Barta's bound for the XY model on a sawtooth chain of 6 triangles

For 13 spins 1/2, H = Σ (−SᵢˣSⱼˣ − SᵢʸSⱼʸ) over 18 bonds: the path 1–2–…–13, 1–3, 3–5, 5–7, 7–9, 9–11, 11–13. Bound the lowest energy E with total Sᶻ = 1/2, and the step from E to the lowest energy with Sᶻ = 3/2.

Bounds are rounded outwards (lower ones down, upper ones up) unless marked “about”, and the stars' minima are rounded down. Errors and the step's range come from the printed bounds.

Every exchange element is −1/2, though the graph has odd loops, so E ≥ min Hψ/ψ for any ψ > 0 on the 1716 configurations with 6 spins down. If a counts antiparallel bonds, ψ = 1 has Hψ/ψ = −0.5a. As a is at most 12 and averages 18×2×6×7/(13×12) = 126/13, −6 ≤ E ≤ −4.846.

Take ψ = tᵃ with t = 1. Exchanging an antiparallel bond's spins adds −½t^(the change in a) to the diagonal energy. The worst configuration at each a:
a | configurations | down spins of the worst | Hψ/ψ
12 | 483 | {1,2,4,5,7,11} | −½(3 + 9t⁻²) ≥ −6.000
10 | 670 | {1,2,4,5,6,9} | −½(3 + 6t⁻² + t⁻⁴) ≥ −5.000
8 | 406 | {1,2,4,5,6,8} | −½(t² + 2 + 5t⁻²) ≥ −4.000
6 | 132 | {1,2,3,4,6,7} | −½(t² + 2 + 2t⁻² + t⁻⁴) ≥ −3.000
4 | 23 | {1…5,7} | −½(2t² + 1 + t⁻²) ≥ −2.000
2 | 2 | {1…6} | −½(t⁴ + t²) ≥ −1.000
So E ≥ −6.000. No other t does better.

For comparison, a star of d bonds with Sᶻ = m has its lowest level at −Δ/4 − ½√((d+1)²/4 + (Δ² − 1)m²) if |m| ≤ (d − 1)/2, where Δ = 0 is the zz coupling. Its polarized states, at Δd/4, lie higher. H is half the sum of the stars of 2 and 4 bonds around every site, with the minima −½√(1.5² − 1×0.5²) and −½√(2.5² − 1×0.5²), so E ≥ ½(−8×0.708 − 5×1.225) = −5.8945.

The eigenvector certifies −5.39642 ≤ E ≤ −5.39641. Barta's and Rayleigh's bounds, each optimized, with parameters counted after symmetry and errors relative to that upper end:
  tᵃ (1 parameter): −6.000 (11%) and −5.263 (2.5%)
  a factor per bond and site (13 parameters, 0.1 s): −5.589 (3.6%) and −5.328 (1.3%)
  + pairs at distance 2 (22 parameters, 0.2 s): −5.482 (1.6%) and −5.3900 (0.12%)
  + all pairs (30 parameters, 0.3 s): −5.433 (0.68%) and −5.39583 (0.011%)
Rayleigh's best t is about 1.291, and at its unrounded value Barta's bound is about −6.7.

With 5 spins down, such functions give [−5.205, −5.16094]. So by them alone the step lies between −5.205 + 5.39583 = 0.19083 and −5.16094 + 5.433 = 0.27206. That sector's eigenvector certifies [−5.16137, −5.16136], and the two eigenvectors narrow the difference to [0.23504, 0.23506].